Temple's bound by hand for the lowest Pᵉ level of charges −1, −1, +5 with masses 2, 1, ∞

Particles 1, 2 and 3 have charges −1, −1, +5 and masses 2, 1, ∞, and move in continuous space. With ħ = 1,
H = p₁²/4 + p₂²/2 − 5/r₁ − 5/r₂ + 1/r₁₂,
where r₁ and r₂ are measured from particle 3.
The Pᵉ sector has L = 1 and even parity. It has no s orbitals, so its continuum starts at E∞ = −6.25, the 2p energy of the pair (1, 3). Enclose its lowest level E₁ with a single exponential, relative to the binding energy B = E∞ − E₁.

Bounds are rounded outwards (lower ones down, upper ones up). Gaps and the final percentages come from the printed numbers.

The next level. Removing the positive term 1/r₁₂ lowers the first levels to −9.375 (2p2p), −7.6388… (2p3p) and −7.0312… (2p4p). On 2p2p and 2p3p, r₁₂ has the matrix D ≈ [1.134, −0.3248; −0.3248, 2.562], and by Cauchy–Schwarz 1/r₁₂ is at least the operator that is D⁻¹ on them and 0 elsewhere (Bazley's projection). Adding D⁻¹ to their energies gives [−8.4599, 0.1160; 0.1160, −7.2338], with eigenvalues −8.471 and −7.223. 2p4p and the higher states stay put, so, rounding down, E₂ ≥ −7.23. With no level in between, (H − E₁)(H + 7.23) ≥ 0, which is Temple's E₁ ≥ ⟨H⟩ − σ²/(−7.23 − ⟨H⟩) for a state with ⟨H⟩ < −7.23 and variance σ².

An uncorrelated function. Take φ = A exp(−5r₁ − 2.2r₂), with wⱼ = xⱼ + iyⱼ, A = w₁z₂ − z₁w₂ and θᵢ the angle at particle i:
Hφ/φ = −8.67 − 0.6/r₂ + 1/r₁₂.
Here ⟨1/r₂⟩ = 1.1 and ⟨1/r₁₂⟩ ≈ 0.960374, so ⟨H⟩ ≈ −8.67000 − 0.66000 + 0.96037 = −8.36963, which rounds up to −8.3696. Also ⟨1/r₁₂²⟩ ≈ 1.16555, ⟨1/r₂²⟩ = 121/75 and ⟨1/(r₂r₁₂)⟩ ≈ 1.27747. The covariances of 1/r₂ and 1/r₁₂ are
[0.40333, 0.22106; 0.22106, 0.24323].
Weighted by the coefficients in Hφ/φ, the diagonal gives 0.14520 + 0.24323 and the cross terms −0.26527, so σ² ≈ 0.12316. Subtracting 0.12316/1.1396 gives −8.4777 ≤ E₁ ≤ −8.3696.

A correlated function. Take φ = A exp(−5r₁ − 2.4r₂ + 0.2r₁₂):
Hφ/φ = −9.16 − 0.2/r₂ + 0.4/r₁₂ + 0.5 cos θ₁ + 0.48 cos θ₂.
Here ⟨1/r₂⟩ ≈ 1.113, ⟨1/r₁₂⟩ ≈ 0.9462, ⟨cos θ₁⟩ ≈ 0.4185 and ⟨cos θ₂⟩ ≈ 0.8719, so ⟨H⟩ ≈ −9.16000 − 0.22260 + 0.37848 + 0.20925 + 0.41851 = −8.37636, which rounds up to −8.3763. The covariances of 1/r₂, 1/r₁₂, cos θ₁ and cos θ₂ are
[0.4216, 0.2184, 0.08735, −0.06616; 0.2184, 0.2310, −0.02023, −0.04214; 0.08735, −0.02023, 0.1641, −0.01686; −0.06616, −0.04214, −0.01686, 0.03081].
Weighted by the coefficients in Hφ/φ, the diagonal gives 0.0169 + 0.0370 + 0.0410 + 0.0071 and the cross terms −0.0721, so σ² ≈ 0.0299. Subtracting 0.0299/1.1463 gives −8.4024 ≤ E₁ ≤ −8.3763.

For scale, a separate calculation with 91 Hylleraas terms gives −8.381420 ≤ E₁ ≤ −8.381408, whose upper end gives B ≈ 2.13. These are several choices of exp(−αr₁ − βr₂ + γr₁₂), some tuned on a coarse grid:
choice | α, β, γ | E₁ ≤ | σ² | E₁ ≥ | gap/B
hydrogenic | 5, 2.5, 0 | −8.3153 | 0.289 | −8.582 | 0.13
tuned for ⟨H⟩ at γ = 0 | 4.9, 2.2, 0 | −8.37128 | 0.1247 | −8.4806 | 0.051
tuned for Temple at γ = 0 | 5, 2.2, 0 | −8.3696 | 0.12316 | −8.4777 | 0.051
tuned for ⟨H⟩ | 5, 2.3, 0.15 | −8.37895 | 0.0296 | −8.4048 | 0.012
tuned for Temple | 5, 2.4, 0.2 | −8.3763 | 0.0299 | −8.4024 | 0.012
exact cusps | 5, 2.5, 1/3 | −8.3661 | 0.1096 | −8.4626 | 0.045

One more term, ψ = (1 + t f) A exp(−5r₁ − 2.4r₂ + 0.2r₁₂), with t chosen for the lower bound:
f | t | E₁ ≤ | σ² | E₁ ≥ | gap/B
r₁₂ | −0.024 | −8.3754 | 0.0289 | −8.4007 | 0.012
r₁₂² | −0.022 | −8.3725 | 0.0264 | −8.3957 | 0.011
r₁r₂ cos θ₃ | 0.067 | −8.3782 | 0.0152 | −8.3915 | 0.0062
(r₁ − r₂)² | 0.012 | −8.3774 | 0.02735 | −8.4013 | 0.011
(r₁₂ − r₂) | −0.027 | −8.3771 | 0.0269 | −8.4006 | 0.011
The table leaves out f = r₁r₂, r₁, r₂ and r₂², each of which removes under 3% of the lower bound's error. For f = r₁r₂ cos θ₃, in Lehmann's form, E₁ ≥ −7.23 + ‖(H + 7.23)ψ‖²/⟨ψ|H + 7.23|ψ⟩ ≈ −7.23 − (1.34397 − 0.366101t + 2.33126t²)/(1.14634 + 0.00894981t − 0.428066t²), which at t = 0.067 is at least −8.3915.

Measured from −8.381408, that function's upper bound is 0.15% of B higher and its lower bound 0.47% lower, against 47% without repulsion. Bazley's small matrix itself gives E₁ ≥ −8.48, which is 4.6% lower.